A donor at the centre of a square quantum well in a magnetic field

An electron between hard walls at z = 0 and 1.5 has H = ½(p + A)² − 1/r, with r measured from z = 0.75 on the axis, and A = 2.5(−y, x), in effective atomic units. In the continuum, enclose E, the lowest level with L_z = −1 that is even about the midplane, measured from (2/9)π² + 2.5.

Bounds are rounded outwards (lower ones down, upper ones up), with the costs Δ rounded down, and θ and the lowest K up. Percentages come from the printed bounds, and the one after “at most” is rounded up.

With ρ the distance in the plane, 1/r ≤ 1/ρ, and dropping the diamagnetic term gives the two-dimensional level n = 3/2, E ≥ −2/9 − 5, the last term being B(L_z − 1)/2.

Subband n is sin(nπz/1.5). The next six subbands of even parity, 3, 5, 7, 9, 11 and 13, cost 8, 24, 48, 80, 120 and 168 times (2/9)π² more than the lowest, or at least Δ = 17.5, 52.6, 105, 175, 263 and 368. Hydrogen's ground state and the diamagnetic inequality give ⟨1/r⟩ ≤ √(2⟨K⟩) for the whole kinetic energy K. The ratio of that bound to K's excess over the threshold falls as K grows. So in the higher subbands it is greatest at their lowest K, about 22.3, where it's √44.6/17.5 ≤ θ = 0.39. So 0.61Δ is left after the attraction. Let V(ρ) be the elements of 1/r from the lowest subband, with V₁ the diagonal one. Keeping that subband alone, the planar well of depth V₁ bounds E from above. Completing a square with each higher subband's remaining cost gives the deeper well W = V₁ + ΣV²/(0.61Δ), which bounds it from below. The table shows three of the V. Its W sums five, unrounded, and charges the rest of the variance to the sixth Δ.
ρ | 1/ρ | V₁ | V to 3 | V to 5 | V to 7 | variance of 1/r | W | 3.14/ρ − 4.67 + 3.125ρ²
0.06 | 16.7 | 6.44 | −3.3 | 2.0 | −1.4 | 19 | 7.66 | 47.7
0.09 | 11.1 | 5.41 | −2.4 | 1.3 | −0.75 | 8.4 | 6.02 | 30.2
0.1 | 10.0 | 5.15 | −2.2 | 1.1 | −0.63 | 6.7 | 5.65 | 26.8
0.2 | 5.00 | 3.51 | −1.0 | 0.29 | −0.12 | 1.1 | 3.61 | 11.2
0.3 | 3.33 | 2.67 | −0.54 | 0.088 | −0.029 | 0.30 | 2.70 | 6.08
0.4 | 2.50 | 2.15 | −0.31 | 0.024 | −0.0099 | 0.099 | 2.16 | 3.68
0.6 | 1.67 | 1.54 | −0.13 | −0.0037 | −0.0034 | 0.017 | 1.54 | 1.69
0.9 | 1.11 | 1.07 | −0.047 | −0.0048 | −0.0018 | 0.0023 | 1.07 | 1.35
1 | 1.00 | 0.967 | −0.036 | −0.0041 | −0.0015 | 0.0013 | 0.967 | 1.60
2 | 0.500 | 0.496 | −0.0051 | −8.4e-4 | −2.9e-4 | 2.7e-5 | 0.496 | 9.40
The last column is proved to exceed W, so E ≥ −5 + 4.67 − 3.14²/(2·1.5²) ≥ −2.53. The mean squared separation along z is 2.25·(1/12 − 0.5/π²) ≈ 0.0735, so far out V₁ ≈ 1/ρ − 0.0368/ρ³.

Fine staircases put V₁'s level between −1.32306 and −1.32248, so E ≤ −1.32248. All the V² add up to the variance of 1/r in the lowest subband, so W's sum can stop after a few terms, with the remainder charged to the next Δ:
terms | next Δ | lower | gap/binding | seconds
0 | 17.5 | −1.32811 | 0.43% | 0.5
1 | 52.6 | −1.32775 | 0.40% | 0.5
2 | 105 | −1.32772 | 0.40% | 0.6
3 | 175 | −1.32771 | 0.40% | 0.6
5 | 368 | −1.32771 | 0.40% | 0.6
So one subband misses at most 0.40% of the binding energy, which is taken at the upper bound. The staircases' own error is 11% of the last gap.

The one-subband state has ⟨ρ⟩ ≈ 0.790 and ⟨V₁⟩ ≈ 1.36, and ⟨V²⟩/Δ is 0.048/17.5 ≈ 0.0027 for 3, 0.0038/52.6 ≈ 7.2e-5 for 5, 0.0011/105 ≈ 1.0e-5 for 7, 3.7e-4/175 ≈ 2.1e-6 for 9 and 1.7e-4/263 ≈ 6.5e-7 for 11 (uncertified).

Scaling the whole geometry, with each E measured from its own subband:
width | θ | lower | upper | gap/binding
0.45 | 0.11 | −1.447647 | −1.447003 | 0.045%
0.9 | 0.23 | −1.39883 | −1.39755 | 0.092%
1.2 | 0.3 | −1.36289 | −1.36032 | 0.19%
1.5 | 0.39 | −1.32771 | −1.32248 | 0.40%
1.8 | 0.48 | −1.2954 | −1.2852 | 0.79%